Rydberg blockade on a 10-site fragment of the face-centred cubic lattice, at detuning Δ = 2

Among 10 atoms, the blockaded pairs are 1–2, 1–3, 1–4, 2–3, 2–4, 3–4, 3–6, 3–7, 4–7, 5–6, 5–8, 5–9, 6–8, 6–9, 6–10, 7–10, 8–9, 9–10. No such pair may be doubly excited. In units of half the Rabi frequency, H = −Σ σˣᵢ − Δk on the allowed configurations, where k counts excited atoms and Δ = 2. Bound the lowest energy E₀.

Bounds, including those on Hψ/ψ, ⟨k⟩ and the cliques' levels, are rounded outwards (lower ones down, upper ones up). Widths come from the printed bounds.

Keeping the blockade only inside the cliques {1,2,3,4}, {5,6,8,9}, {7,10} enlarges the space, which can only lower the energy. Each clique is then a superatom whose drive grows as √size, with lowest level −(2 + √(4 + 4×4))/2 > −3.237 and −(2 + √(4 + 4×2))/2 > −2.733, so E₀ ≥ −2×3.237 − 2.733 = −9.207.

Off-diagonal elements are ≤ 0, so E₀ ≥ min Hψ/ψ for any ψ > 0 (Barta). The N(k) configurations with k excitations leave at most F(k) atoms free to be excited. Take ψ = 0.81ᵏ. Then Hψ/ψ (last column) is lowest for an excited set that leaves the most free:
k | N | such a set | its free atoms | F | −k/0.81 − 2k − 0.81F ≥
0 | 1 | {} | {1…10} | 10 | −8.1
1 | 10 | {1} | {5…10} | 6 | −8.1
2 | 27 | {1,7} | {5,6,8,9} | 4 | −9.71
3 | 16 | {1,5,7} | {} | 0 | −9.71
So this ψ gives E₀ ≥ −9.71. From above, ψ = 1.1ᵏ weights the rows by N×1.21ᵏ ≈ 1, 12.1, 39.5, 28.3. The unrounded weights give ⟨k⟩ ≥ 2.175, so E₀ ≤ −(2 + 2/1.1)⟨k⟩ ≤ −8.30.

Now let ψ be any function of k. Barta gives E₀ ≥ −9.41 if every ratio r(k) = ψ(k+1)/ψ(k) has F(k)r(k) ≤ 9.41 − 2k − k/r(k−1). Rounding each down:
  r(0) = 9.41/10 → 0.941
  r(1) = (9.41 − 2 − 1/0.941)/6 → 1.0578
  r(2) = (9.41 − 4 − 2/1.0578)/4 → 0.8798
and finally 9.41 − 6 − 3/0.8798 ≈ 0.00013 ≥ 0. This is a tridiagonal eigenproblem with squared off-diagonals (k+1)F(k) = 10, 12, 12. Rayleigh's upper bound replaces F(k) by its mean (k+1)N(k+1)/N(k), giving 10, 2²×27/10 ≈ 10.8, 3²×16/27 ≈ 5.33.

Or each excited atom brings its own factor:
atoms | neighbours | factor | true occupation ≈
1, 2, 5, 8 | 1: {2,3,4} | 0.85 | 0.30
7, 10 | 7: {3,4,10} | 1.33 | 0.39
4, 9 | 4: {1,2,3,7} | 0.79 | 0.07
3, 6 | 3: {1,2,4,6,7} | 0.79 | 0.07
Of the 54 configurations, none is worse than the first of these three:
  none excited, all free: −4×0.85 − 4×0.79 − 2×1.33 ≥ −9.220
  {1,7} excited, {5,6,8,9} free: −4 − 1/0.85 − 1/1.33 − 2×0.85 − 2×0.79 ≥ −9.209
  {1,7,9} excited, none free: −6 − 1/0.85 − 1/1.33 − 1/0.79 ≥ −9.195
So E₀ ≥ −9.220, against −9.71 with one factor.

Barta's and Rayleigh's bounds, each optimized separately, with parameters counted after symmetry and widths relative to the 2.6476 that driving provably gains below −6:
  ψ(k), from the two tridiagonal eigenvalues (3 parameters): [−9.4099, −8.3564], 40%
  a factor per excited atom (4 parameters): [−9.2014, −8.5857], 23%
  × a function of k (6 parameters): [−9.1222, −8.5910], 20%
  × a factor per free atom (9 parameters): [−8.7505, −8.6436], 4.0%
  × second-neighbour pair factors (12 parameters): [−8.7280, −8.6447], 3.1%
  eigenvector (all 54 configurations): [−8.6477, −8.6476]

Eigenvectors also give E₀ ≥ −8.0925 at Δ = 1.75 and −9.2236 at 2.25. By concavity in Δ, the ground state's ⟨k⟩ lies between 4(8.6476 − 8.0925) = 2.2204 and 4(9.2236 − 8.6476) = 2.304. So a measurement finds one of the 16 maximum independent sets with probability ≥ ⟨k⟩ − 2 ≥ 0.2204 (numerically 0.43).